Partition function of an Ising antiferromagnet on a 3×5 square grid

Spins σ = ±1 on sites a to o have H = −ΣJσσ′ over 22 bonds.
J = −1: ab, af, bc, bg, cd, ch, de, di, ej, fg, fk, gh, gl, hi, hm, ij, in, jo, kl, lm, mn, no
Bound ln Z at kT = 1.

Bounds are rounded outwards (lower ones down, upper ones up), and the gaps between them come from the printed numbers.

As a trial state, keep only the tree af, bg, ch, di, ej, fg, fk, gh, gl, hi, hm, ij, in, no. Correlations multiply along it, with t = tanh(1) = 0.7616, so the other bonds' J⟨σσ⟩ are: ab via fg, t³; bc via gh, t³; cd via hi, t³; de via ij, t³; jo via in, t³; kl via fg, t³; lm via gh, t³; mn via hi, t³. Gibbs–Bogoliubov adds (8t³)/T to 15 ln 2 + 14 ln cosh(1), so ln Z ≥ 20.004. Retuning the tree's correlations gives 22.792, with ch moving most, to −0.99.

If a random tree contains each bond with probability ρ, then H is the mean of tree models with couplings J/ρ, and convexity bounds ln Z from above. With the two trees
ab, af, bg, ch, di, ej, fk, gh, hm, ij, jo, kl, mn, no
af, bc, bg, cd, ch, de, ej, fg, gl, hi, in, kl, lm, no
equally likely, ln Z ≤ 15 ln 2 + 8 ln cosh(2) + 6 ln cosh(1) ≤ 23.600. Over all 30,305 spanning trees, ρ is the effective resistance: 177/319 on ch, hm; 311/551 on gh, hi; about 0.57 on bg, di, gl, in; 321/551 on fg, ij; about 0.67 on bc, cd, lm, mn; about 0.70 on ab, af, de, ej, fk, jo, kl, no. The unrounded values give 23.313.

Any n sites can hold Σρ ≤ n − 1, and within that limit the best ρ evens out |J|/ρ. The densest part is the whole graph, with Σ|J| = 22 for 14 tree bonds. So ln Z ≤ 15 ln 2 + 14 ln cosh(11/7) ≤ 23.285, whatever the signs.

Splitting Z by the relative signs of some spins merges them into one, which feels the sum of their fields. Each line bounds one branch's ln Z with its own best ρ, after any constant ΣJσσ′/T among the merged spins.
b = h: field −a − 2c − 2g − i − m; 14 ln 2 + 2 ln cosh(2) + 11 ln cosh(18/11) ≤ 23.1387
b = −h: field −a + i + m; 14 ln 2 + 7 ln cosh(10/7) + 5 ln cosh(7/5) + ln cosh(1) ≤ 19.5062
b = h = n: field −a − 2c − 2g − 2i − 2m − o; 13 ln 2 + 6 ln cosh(2) + 6 ln cosh(5/3) ≤ 23.01237
b = h = −n: field −a − 2c − 2g + o; 13 ln 2 + 2 ln cosh(2) + 4 ln cosh(3/2) + 5 ln cosh(7/5) + ln cosh(1) ≤ 19.34589
b = −h = n: field −a − o; 13 ln 2 + 6 ln cosh(4/3) + 6 ln cosh(1) ≤ 15.85777
b = −h = −n: field −a + 2i + 2m + o; 13 ln 2 + 2 ln cosh(2) + 4 ln cosh(3/2) + 5 ln cosh(7/5) + ln cosh(1) ≤ 19.34589
b = h = n = f: field −2a − 2c − 3g − 2i − k − 2m − o; 12 ln 2 + ln cosh(3) + 7 ln cosh(2) + 3 ln cosh(5/3) ≤ 22.9279
b = h = n = −f: field −2c − g − 2i + k − 2m − o; 12 ln 2 + 4 ln cosh(2) + 6 ln cosh(5/3) ≤ 19.6693
b = h = −n = f: field −2a − 2c − 3g − k + o; 12 ln 2 + ln cosh(3) + 2 ln cosh(2) + 2 ln cosh(3/2) + 5 ln cosh(7/5) + ln cosh(1) ≤ 19.2512
b = h = −n = −f: field −2c − g + k + o; 12 ln 2 + ln cosh(2) + 5 ln cosh(7/5) + 3 ln cosh(4/3) + ln cosh(1) ≤ 16.0281
b = −h = n = f: field −2a − g − k − o; 12 ln 2 + ln cosh(2) + 6 ln cosh(4/3) + 4 ln cosh(1) ≤ 15.6221
b = −h = n = −f: field g + k − o; 12 ln 2 + 6 ln cosh(4/3) + 4 ln cosh(1) ≤ 14.2971
b = −h = −n = f: field −2a − g + 2i − k + 2m + o; 12 ln 2 + 3 ln cosh(2) + 3 ln cosh(5/3) + 4 ln cosh(3/2) + ln cosh(1) ≤ 19.1741
b = −h = −n = −f: field g + 2i + k + 2m + o; 12 ln 2 + 2 ln cosh(2) + 3 ln cosh(5/3) + 4 ln cosh(3/2) + ln cosh(1) ≤ 17.8491
The table sums Z over these branches and those of further splits, giving each its own retuned tree for the lower bound. The spins are picked greedily for the upper bound, in an untimed search. Gaps are relative to ln Z − 15 ln 2, which by enumeration is 12.430.
spins merged | ln Z ≥ | ln Z ≤ | gap | time
bh | 22.792 | 23.165 | 3.0% | 0.1 s
bhn | 22.797 | 23.063 | 2.1% | 0.2 s
bhnf | 22.807 | 23.019 | 1.7% | 0.4 s
bhnfl | 22.812 | 22.945 | 1.1% | 0.6 s
bhnflj | 22.821 | 22.901 | 0.64% | 1 s
bhnfljd | 22.826 | 22.827 | 0.0080% | 0.2 s

Of eight rings of 4 bonds, none is frustrated. Enumeration gives the levels −22 (×2), −18 (×8), −16 (×40), −14 (×74), … and ln Z = 22.827. Bethe's choice ρ = 1 gives 19.940, which the bounds already show to be too low. At other temperatures, without branching, ln Z is bounded as follows.
T | tree ≥ | exact | reweighted ≤
4 | 10.86 | 11.11 | 11.46
2 | 12.96 | 13.49 | 14.34
1/2 | 44.69 | 44.69 | 44.72
1/4 | 88.69 | 88.69 | 88.70